Testing the harmonic approximation for a soft Coulomb potential in three dimensions

(a) A particle in three dimensions has H = −∇² + V with V = −4/√(1 + r²) (ħ²/2m = 1). E₀ is its lowest energy. Let C be the estimate of E₀ from the harmonic approximation at the minimum of V. Prove or refute the claim E₀ ≥ C.
(b) As in (a), with V = −6/√(1 + r²).
(c) As in (a), with V = −16/√(1 + r²).

Bounds are rounded outwards (lower ones down, upper ones up), and in the proof C is rounded towards E₀. Gaps and percentages come from the rounded numbers as printed.

(a) The ground state has no node, so work among radial states. Here ∇²ψ = ψ″ + 2ψ′/r, with weight r². Put y = 1/√(1 + r²) ∈ (0, 1], so that y′ = −ry³, r² = 1/y² − 1 and V = −4y.

V is least at r = 0, where V ≈ −4 + 2r², a 3-dimensional oscillator. So C = −4 + 3√2 > 0.242.

Take ψ = φ = y², so that ψ′/φ = −2ry². Averaging over the normalized φ², ⟨yⁿ⁺²⟩/⟨yⁿ⟩ = (n + 1)/(n + 4) and ⟨y⟩ = 4/(3π) (a ratio of beta functions), so ⟨y⟩ = 4/(3π), ⟨y²⟩ = 1/4 and ⟨y⁴⟩ = 1/8. Then
  kinetic = ⟨4y² − 4y⁴⟩ = 1 − 1/2 = 1/2
  potential = ⟨−4y⟩ = −16/(3π)
and E₀ ≤ 1/2 − 16/(3π) < −1.197. That is less than C, so the claim is false.

A valid lower bound. For real W(r), integrating ‖ψ′ + Wψ‖² by parts gives H = A†A + U, with A = d/dr + W and U = V + div W − W², where div W = W′ + 2W/r. As A†A ≥ 0, E₀ ≥ inf U, and a number lies under U if the difference can be written with no negative term. With W = r(ay + by²), U = −a² + (−2ab + 2a − 4)y + (a² − b² + b)y² + (2ab + a)y³ + (b² + 2b)y⁴, and inf U is largest near a = 1.16 and b = −0.350. For W = r(29y/25 − 17y²/50),
  div W = 58y/25 − 17y²/50 + 29y³/25 − 17y⁴/25 and W² = 841/625 − 493y/625 − 123y²/100 + 493y³/625 − 289y⁴/2500
  U = −841/625 − 557y/625 + 89y²/100 + 232y³/625 − 1411y⁴/2500
  U + 779/500 = (y − 1/2)²[(1 − y)(947/1250 + 1411y/2500) + 11151/170000] + (1/68)(y − 67/100)² ≥ 0
so E₀ ≥ −779/500 = −1.558.

So −1.558 ≤ E₀ ≤ −1.197, a gap of 23% of the binding energy. Numerically (uncertified) E₀ ≈ −1.5443. On the same scale the lower bound misses it by 0.89%, and the upper by 22%. C ≈ 0.2426 lies above the numerical E₀ by 116% of that scale.

(b) Put y = 1/√(1 + r²) ∈ (0, 1], so that y′ = −ry³, r² = 1/y² − 1 and V = −6y.

V is least at r = 0, where V ≈ −6 + 3r², a 3-dimensional oscillator. So C = −6 + 3√3 > −0.81.

Take ψ = φ = y³, so that ψ′/φ = −3ry². Averaging over the normalized φ², ⟨yⁿ⁺²⟩/⟨yⁿ⟩ = (n + 3)/(n + 6) and ⟨y⟩ = 32/(15π) (a ratio of beta functions), so ⟨y⟩ = 32/(15π), ⟨y²⟩ = 1/2 and ⟨y⁴⟩ = 5/16. Then
  kinetic = ⟨9y² − 9y⁴⟩ = 9/2 − 45/16 = 27/16
  potential = ⟨−6y⟩ = −64/(5π)
and E₀ ≤ 27/16 − 64/(5π) < −2.38. That is less than C, so the claim is false.

A valid lower bound. With W = ary, U = −a² + (2a − 6)y + a²y² + ay³, and inf U is largest near a = 1.26. For W = 4ry/3,
  div W = 8y/3 + 4y³/3 and W² = 16/9 − 16y²/9
  U = −16/9 − 10y/3 + 16y²/9 + 4y³/3
  U + 23/8 = 79/72 − 10y/3 + 16y²/9 + 4y³/3 = (y − 1/2)²(34/27 + 4y/3) + (50/27)(y − 13/20)² ≥ 0
so E₀ ≥ −23/8 > −2.88.

So −2.88 ≤ E₀ ≤ −2.38, a gap of 18% of the binding energy. Numerically (uncertified) E₀ ≈ −2.719. On the same scale the lower bound misses it by 5.9%, and the upper by 12%. C ≈ −0.804 lies above the numerical E₀ by 70% of that scale.

(c) Put y = 1/√(1 + r²) ∈ (0, 1], so that y′ = −ry³, r² = 1/y² − 1 and V = −16y.

V is least at r = 0, where V ≈ −16 + 8r², a 3-dimensional oscillator. So C = −16 + 3√8 = 6√2 − 16 > −7.52.

Take ψ = φ = y⁴, so that ψ′/φ = −4ry². Averaging over the normalized φ², ⟨yⁿ⁺²⟩/⟨yⁿ⟩ = (n + 5)/(n + 8) and ⟨y⟩ = 256/(105π) (a ratio of beta functions), so ⟨y⟩ = 256/(105π), ⟨y²⟩ = 5/8 and ⟨y⁴⟩ = 7/16. Then
  kinetic = ⟨16y² − 16y⁴⟩ = 10 − 7 = 3
  potential = ⟨−16y⟩ = −4096/(105π)
and E₀ ≤ 3 − 4096/(105π) < −9.41. That is less than C, so the claim is false.

A valid lower bound. With W = ary, U = −a² + (2a − 16)y + a²y² + ay³, and inf U is largest near a = 2.25. For W = 7ry/3,
  div W = 14y/3 + 7y³/3 and W² = 49/9 − 49y²/9
  U = −49/9 − 34y/3 + 49y²/9 + 7y³/3
  U + 119/12 = 161/36 − 34y/3 + 49y²/9 + 7y³/3 = (y − 2/3)²(17/81 + 7y/3) + (676/81)(y − 113/156)² ≥ 0
so E₀ ≥ −119/12 > −9.92.

So −9.92 ≤ E₀ ≤ −9.41, a gap of 8.1% of the zero-point energy (6.30). Numerically (uncertified) E₀ ≈ −9.697. On the same scale the lower bound misses it by 3.5%, and the upper by 4.6%. C ≈ −7.515 lies above the numerical E₀ by 35% of that scale.